Using the spin of an open shell in a 2-RDM bound: 5 electrons in 5 orbitals of the cyclopropyl radical

The cyclopropyl radical (C₃H₅, SMILES C1C[CH]1, with its heavy atoms numbered from the left). Bond lengths in Å: C2–C3 1.46; C3–H8 1.07. We keep 5 electrons in 5 atom-centred combinations of ROHF/def2-SVP orbitals of the doublet, and freeze the other 18. They are 1 = sp(C3→H8), 2 = s(H8), 3 = sp(C2→C3), 4 = sp(C3→C2), 5 = sp(C3).

H = Σ h_pq E_pq + ½ Σ (pq|rs)(E_pq E_rs − δ_qr E_ps), where E_pq = a_p†a_q + b_p†b_q, and a and b annihilate up and down electrons. Our bounds are for this finite model, defined by these rounded integrals, with h_pq = h_qp, (pq|rs) = (qp|rs) = (rs|pq) and all others zero. Repulsion integrals under 5 were replaced by their mean field. All energies are in millihartree.
h11 = −2479, h22 = −1828, h33 = −1845, h44 = −2401, h55 = −2143, h12 = −424, h13 = −32, h14 = −96, h15 = −19, h23 = −52, h24 = −39, h25 = −1, h34 = −456, h35 = −9, h45 = −23
(11|11) = 835, (11|22) = 514, (11|33) = 353, (11|44) = 636, (11|55) = 561, (22|22) = 798, (22|33) = 245, (22|44) = 375, (22|55) = 353, (33|33) = 774, (33|44) = 488, (33|55) = 347, (44|44) = 791, (44|55) = 551, (55|55) = 561
(12|12) = 15, (13|13) = 6, (14|14) = 59, (15|15) = 59, (24|24) = 9, (25|25) = 8, (34|34) = 15, (45|45) = 51
(11|13) = 30, (11|24) = 5, (11|34) = −12, (11|35) = 14, (11|45) = −27, (22|12) = 20, (22|13) = 18, (22|14) = 5, (22|24) = −28, (22|25) = −26, (22|35) = 7, (22|45) = −19, (33|12) = −8, (33|13) = −31, (33|14) = 13, (33|15) = −24, (33|23) = −7, (33|24) = 20, (33|25) = 7, (33|34) = 11, (33|35) = −17, (44|12) = −21, (44|13) = 5, (44|14) = 22, (44|15) = −23, (44|23) = −5, (44|24) = 29, (44|25) = 14, (44|34) = 16, (44|45) = 10, (55|12) = −12, (55|13) = 15, (55|14) = −12, (55|15) = 22, (55|24) = 17, (55|25) = 14, (55|35) = 9, (55|45) = 21
(13|14) = −6, (13|15) = 7, (14|15) = −15, (14|34) = 7, (14|45) = −8, (15|35) = 5, (15|45) = 15, (24|45) = 7, (25|45) = 7

How cheaply can we narrow the window on the energy E of the lowest doublet, and how much comes from its spin alone? The variational 2-RDM (two-electron reduced density matrix) lower bound, or bootstrap, is a semidefinite program. Its unknowns are the one- and two-body moments (expectation values), and it minimizes ⟨H⟩ under conditions that the true state meets. The moments that it finds, the minimizer, need not be those of any state. They can be taken real, and averaged over spin rotations. For an open shell, averaging over rotations makes the program smaller but the bound weaker. We start with the sum rules ⟨N⟩ = 5, ⟨E_pq N⟩ = 5⟨E_pq⟩ and ⟨S²⟩ = ¾, and with ⟨O†O⟩ ≥ 0 for every O that removes two electrons (the P condition), adds two (Q) or moves one (G). Our plan from the start is to take the state with Sz = S in place of the average over rotations. In the first step we compare that with some cheap conditions, and then we set a target for the gap. At each later step we try further conditions, going on to larger ones, up to a limit, if none gains much. We shortlist them by their results, and from that list keep the cheapest that meets the target, or else the cheapest that gains at least three quarters as much as the best.

For orbital 1, say, α1 = a1†a1, β1 = b1†b1, α1′ = 1 − α1, S1 is its spin, and s1 projects on single occupation. A configuration lists the number of electrons in each orbital. The upper bound comes from a trial state, here the lowest doublet eigenvector, at −7898.896. Its main configurations, with their weights rounded down, are 11111 32.9%, 20111 15.6%, 11201 11.9%, 11021 11.7%, 02111 8.8%, 20201 6.4%. Numbers are computed in floating point unless they are called proved. Proved bounds are rounded outwards. Unproved energies and gains can be off by 1 in their last digit, as we round them so that they add up. Working uses the printed numbers, an expectation value given without working uses the unrounded moments, and a 0 may be a small number rounded.

Step 1. P, Q and G give −7903.972, which leaves a gap of 5.076. We show a few of the moments, rounded, in units of 10⁻⁴. We mostly pick ones that differ a lot from the trial state's, or that a test below depends on.
moment | meaning | trial state | minimizer
S1·S2 | spin correlation of sp(C3→H8) and s(H8) | −4261 | −4314
S1·S5 | spin correlation of sp(C3→H8) and sp(C3) | 209 | 375
S2·S5 | spin correlation of s(H8) and sp(C3) | −219 | −369
S3·S5 | spin correlation of sp(C2→C3) and sp(C3) | −237 | −383
S4·S5 | spin correlation of sp(C3→C2) and sp(C3) | 225 | 383
E41 | an electron from sp(C3→H8) to sp(C3→C2) | 14 | 20
E41² | a pair from sp(C3→H8) to sp(C3→C2) | −69 | −131
Against the trial state, the minimizer changes the terms of H that move no electrons by −7.49. Among the others, it saves most on moving an electron from sp(C3→H8) to sp(C3→C2) (−0.58), then a pair from sp(C3→H8) to sp(C3→C2) (−0.37), then an electron from sp(C3→C2) to sp(C3) (−0.25).

In this step we search separately for inequalities that involve the total spin, and reserve up to two numbered tests for them, even if other kinds of test promise more. To find the other numbered tests, we scan thousands of simple inequalities and equations at the minimizer, and pick a few that it breaks, favouring short ones with a large estimated gain. For contrast, we sometimes add one that it meets.

(1) While sp(C3) holds one electron, the other orbitals have spin 0 or 1, to make ½ in all. Then S5·S = ½(S² + S5² − (S − S5)²) is ¾ or −¼. So S5·S ≤ ¾ s5.
⟨S5·S⟩ = ⟨¾ s5 + S1·S5 + S2·S5 + S3·S5 + S4·S5⟩ = ¾(9888) + 375 + (−369) + (−383) + 383 = 7422
⟨¾ s5 − S5·S⟩ = ¾(9888) − 7422 = −6, which is impossible. The trial state gives 23.2. Mixing in 6/29.2 ≈ 21% of the trial state would repair it, so alone it can close at most that much of the gap.

Erdahl's T1 condition is ⟨O†O + OO†⟩ ≥ 0 for any sum O of products of three annihilators. The three-body terms cancel.
(2) This tests the spins and occupations of sp(C3→H8), s(H8) and sp(C3) with the T1 operators u = a1a2b5 and v = a1b2a5, writing (u,v) for ⟨u†v + vu†⟩.
(u,u) = ⟨α1α2β5 + α1′α2′β5′⟩ = ⟨1 − α1 − α2 − β5 + α1α2 + α1β5 + α2β5⟩ = 10000 − 5609 − 4411 − 4965 + 23 + 2650 + 2310 = −2, which is already impossible
(v,v) = ⟨α1β2α5 + α1′β2′α5′⟩ = ⟨1 − α1 − β2 − α5 + α1β2 + α1α5 + β2α5⟩ = 10000 − 5609 − 4411 − 4965 + 2899 + 2899 + 2310 = 3123
(u,v) = ⟨−a2†b5†b2a5⟩ = −246
For O = 14u + v, (O,O) = 196(−2) + 3123 + 28(−246) = −4157, which is impossible. The trial state gives 701.

T2 is like T1, but for products of a creator followed by two annihilators. Braces limit O to some orbitals. Three sets in braces give the orbitals for each of O's three factors. Doublet or quartet limits O to that spin. We can ask that a few orbitals have a positive reduced density matrix, with only the electron numbers and spins that the other orbitals can complete. Its higher moments are new unknowns, shared with any other condition on those orbitals.
A condition's cost is its number of Lagrange multipliers: one for an equation or inequality, and r(r + 1)/2 for each spin block with r rows, which makes 1000 for P, Q and G. Its least eigenvalue is that of its matrix at the current minimizer, in the moments' units, with a row for each distinct product of operators. Its gain is the rise in the bound when we add it and solve again. A density matrix has a row for each allowed state. Higher moments are chosen to make the least eigenvalue as large as possible, even where kept conditions share them.
Instead of averaging over rotations, we can take the member |ψ⟩ of the multiplet with Sz = S. Its up and down moments are then separate unknowns, the sum rules say that N↑ − 3, N↓ − 2 and S₊ = Σ a_p†b_p annihilate it, and each block has one change in Sz instead of one spin.
To search for good orbitals for a type of condition, we estimate the gains of many choices, solve with up to three of the most promising, and list the best. Other candidates may just take the orbitals of a numbered test. In all we solve with 14 conditions, and list 8.
condition | cost | least eigenvalue | gain
(1) alone | 1 | – | 0.037
T1 on {1}{2}{5} | 4 | −36 | 1.056
(1) for every choice of orbitals | 5 | – | 0.037
T2 on {5}†{2,3}{1,4,5} | 99 | −29 | 1.074
density matrix of {1,2,5} | 103 | −4.4 | 1.575
doublet T2 on {2,3,4}†{4,5}{3,4,5} | 300 | −49 | 0.868
quartet T2 on {1,2,3,4} | 300 | −19 | 1.196
P, Q and G for Sz = S | 2795 | – | 3.843
Taking Sz = S gains most in this table, but we put a low cap on the others' cost. Adding all of T1 instead would gain 4.644 at a cost of 875. As planned, we take Sz = S from now on, and the gap falls to 1.233. We set a target of 0.1.

Step 2. The unit is now 10⁻⁵.
moment | meaning | trial state | minimizer
α1 − β1 | spin density of sp(C3→H8) | 3060 | 3330
α4 − β4 | spin density of sp(C3→C2) | 3349 | 3649
S1·S4 | spin correlation of sp(C3→H8) and sp(C3→C2) | 656 | 1107
S2·S3 | spin correlation of s(H8) and sp(C2→C3) | 677 | 1146
E41² | a pair from sp(C3→H8) to sp(C3→C2) | −687 | −1013

(3) In a doublet, the spins of sp(C2→C3) and sp(C3→C2) are correlated equally along every axis, since 3 S3z S4z − S3·S4 has spin 2, which can't couple ½ to ½.
⟨3 S3z S4z − S3·S4⟩ = ⟨½ α3α4 − ½ β3α4 − ½ α3β4 + a3†b4†b3a4 + ½ β3β4⟩ = ½(540) − ½(30769) − ½(27511) + 28857 + ½(5) = −10.5, which is impossible.

Spin-resolved P, Q and G count only the part of O|ψ⟩ whose spin equals its Sz = M ≥ 0. With O′ = [S₊, O] and O″ = [S₊, O′], its squared norm is ⟨O†O⟩ − ⟨O′†O′⟩/(2M + 2) + ⟨O″†O″⟩/(2(2M + 2)(2M + 3)). The quadrupole sum rules say that all two-body operators of spin 2 have zero expectation in a doublet. The Brillouin conditions are ⟨[H, E_pq]⟩ = 0, which holds in any eigenstate.
We solve with 9 conditions, and list 8.
condition | cost | least eigenvalue | gain
Brillouin conditions | 10 | – | 0.000
quadrupole sum rules | 55 | – | 0.060
T2 on {3,4}†{1}{1,2} | 78 | −3.3 | 0.000
T1 on {1,4,5} | 92 | −24 | 0.023
T1 on {1}{2,3}{1,2,3,4} | 194 | −49 | 0.088
spin-resolved Q | 380 | −19 | 0.022
spin-resolved P | 380 | −13 | 0.023
spin-resolved G | 1600 | −61 | 0.228
Nothing comes from the Brillouin conditions, since P, Q and G are the same in any orbitals, so that no rotation of the minimizer can lower its energy. We keep spin-resolved G, and the gap falls to 1.005.

Step 3.
moment | meaning | trial state | minimizer
α1 − β1 | spin density of sp(C3→H8) | 3060 | 3181
α4 − β4 | spin density of sp(C3→C2) | 3349 | 3460
S1·S4 | spin correlation of sp(C3→H8) and sp(C3→C2) | 656 | 1087
S2·S3 | spin correlation of s(H8) and sp(C2→C3) | 677 | 1137
E41² | a pair from sp(C3→H8) to sp(C3→C2) | −687 | −969

(4) X = β3 + β4 + β5 − 1 takes integer values, so X(X − 1) ≥ 0.
⟨½X(X − 1)⟩ = ⟨1 − β3 − β4 − β5 + β3β4 + β3β5 + β4β5⟩ = 100000 − 51882 − 47927 − 341 + 10 + 71 + 74 = 5, so it holds. The trial state gives 17.3.

T2′ extends T2 by letting each of its two squares add its own single annihilators, on any of the same orbitals, to O.
We solve with 17 conditions, and list 11.
condition | cost | least eigenvalue | gain
quadrupole sum rules | 55 | – | 0.044
T1 on {2}{1,4}{2,5} | 78 | −15 | 0.025
T1 on {1,3,4} | 92 | −17 | 0.024
T1 on {1}{2,3}{1,2,3,4} | 194 | −33 | 0.052
T2 on {3,4,5}†{1,2}{1,2} | 252 | −37 | 0.013
spin-resolved P | 380 | −10 | 0.013
spin-resolved Q | 380 | −11 | 0.014
density matrices of {1,2,3}, {1,3,4} and {2,3,4} | 615 | – | 0.540
T1 on {1,2,3,4} | 620 | −68 | 0.353
T2 on {1,2}†{3,4,5}{3,4,5} | 642 | −37 | 0.035
T2′ on {3,4,5}†{1,2}{1,2} | 662 | −39 | 0.023
We keep the density matrices of {1,2,3}, {1,3,4} and {2,3,4}, and the gap falls to 0.465.

Step 4.
moment | meaning | trial state | minimizer
α3 − β3 | spin density of sp(C2→C3) | −2664 | −2762
α4 − β4 | spin density of sp(C3→C2) | 3349 | 3486
S3·S5 | spin correlation of sp(C2→C3) and sp(C3) | −2375 | −2464
S4·S5 | spin correlation of sp(C3→C2) and sp(C3) | 2250 | 2325
E54 | an electron from sp(C3→C2) to sp(C3) | 6328 | 6388
Against the trial state, the minimizer changes the terms of H that move no electrons by −0.60. Among the others, it saves most on moving an electron from sp(C3→C2) to sp(C3) (−0.14), then an electron from sp(C3→H8) to sp(C3→C2) (−0.14), then an electron from sp(C3→H8) to sp(C3) (−0.13).

(5) In a doublet, the spins of sp(C2→C3) and sp(C3→C2) are correlated equally along every axis, since S3·S4 − 3 S3z S4z has spin 2, which can't couple ½ to ½.
⟨S3·S4 − 3 S3z S4z⟩ = ⟨−½ α3α4 + ½ β3α4 + ½ α3β4 − a3†b4†b3a4 − ½ β3β4⟩ = −½(543) + ½(30630) + ½(27523) − 28798 − ½(26) = −6, which is impossible.

A triangle inequality says that the probabilities of an occupation pattern on three spin orbitals and of its opposite have a nonnegative sum.
We solve with 16 conditions, and list 11.
condition | cost | least eigenvalue | gain
quadrupole sum rules | 55 | – | 0.081
T1 on {1,4,5} | 92 | −22 | 0.018
T2′ on {1,2} | 216 | 16 | 0.000
spin-resolved Q | 380 | −8.3 | 0.011
spin-resolved P | 380 | −9.4 | 0.013
all triangle inequalities | 480 | 17 | 0.000
T2′ on {2,4,5}†{1,2}{1,2} | 564 | −10 | 0.004
T1 on {1,2,4,5} | 620 | −37 | 0.118
T2 on {1,2}†{3,4,5}{3,4,5} | 642 | −20 | 0.008
T2 on {1,2,3,4,5}†{1,2}{1,2} | 680 | −13 | 0.004
T1 on {2,4}{1,3,5}{1,2,3,4,5} | 1650 | −70 | 0.357
The last addition has raised the gain of the quadrupole sum rules from 0.044 to 0.081. We keep T1 on {2,4}{1,3,5}{1,2,3,4,5}, and the gap falls to 0.108.

Step 5.
moment | meaning | trial state | minimizer
α3 − β3 | spin density of sp(C2→C3) | −2664 | −2681
α4 − β4 | spin density of sp(C3→C2) | 3349 | 3372
S1·S3 | spin correlation of sp(C3→H8) and sp(C2→C3) | −699 | −754
S2·S3 | spin correlation of s(H8) and sp(C2→C3) | 677 | 728
E51 | an electron from sp(C3→H8) to sp(C3) | 5917 | 5931

(6) In a doublet, the spins of sp(C3→H8) and sp(C2→C3) are correlated equally along every axis, since S1·S3 − 3 S1z S3z has spin 2, which can't couple ½ to ½.
⟨S1·S3 − 3 S1z S3z⟩ = ⟨−½ α1α3 + ½ β1α3 + ½ α1β3 − a1†b3†b1a3 − ½ β1β3⟩ = −½(28642) + ½(27627) + ½(30609) − 509 − ½(28614) = −19, which is impossible.

We solve with 8 conditions, and list 6.
condition | cost | least eigenvalue | gain
quadrupole sum rules | 55 | – | 0.020
T1 on {1,2,3} | 92 | 11 | 0.000
spin-resolved P | 380 | −3.0 | 0.003
spin-resolved Q | 380 | −2.5 | 0.006
T1 on {1,3,4}{1,3,4}{2,3,4} | 482 | −19 | 0.010
T1 on {1,2,4,5} | 620 | −5.1 | 0.004
The last addition has cut the gain of T1 on {1,2,4,5} from 0.118 to 0.004. We keep the quadrupole sum rules, and the gap falls to 0.088.

That meets the target. All three spin-resolved conditions and the quadrupole sum rules, in place of our additions, would leave 0.928. Leaving out each addition in turn would lose 0.012, 0.070, 0.296 and 0.020. For comparison, P, Q and G for Sz = S would leave 0.028 with all of T1 at a cost of 2660, or 0.000 with all of T2′ at a cost of 36960.

For the conditions that we kept, the Lagrange multipliers write H as a constant plus terms with nonnegative expectation values (a sum-of-squares certificate, too long to print). Rounding them and the trial state, checking in exact arithmetic and rounding the result outwards proves −7898.985 ≤ E ≤ −7898.896.
Evaluating the certificate in the trial state shows where the remaining gap is, rounded so as to add up: 0.004 in P, 0.004 in Q, 0.003 in G, 0.028 in spin-resolved G, 0.019 in the density matrices of {1,2,3}, {1,3,4} and {2,3,4} and 0.030 in T1 on {2,4}{1,3,5}{1,2,3,4,5}. The other condition has under 0.001.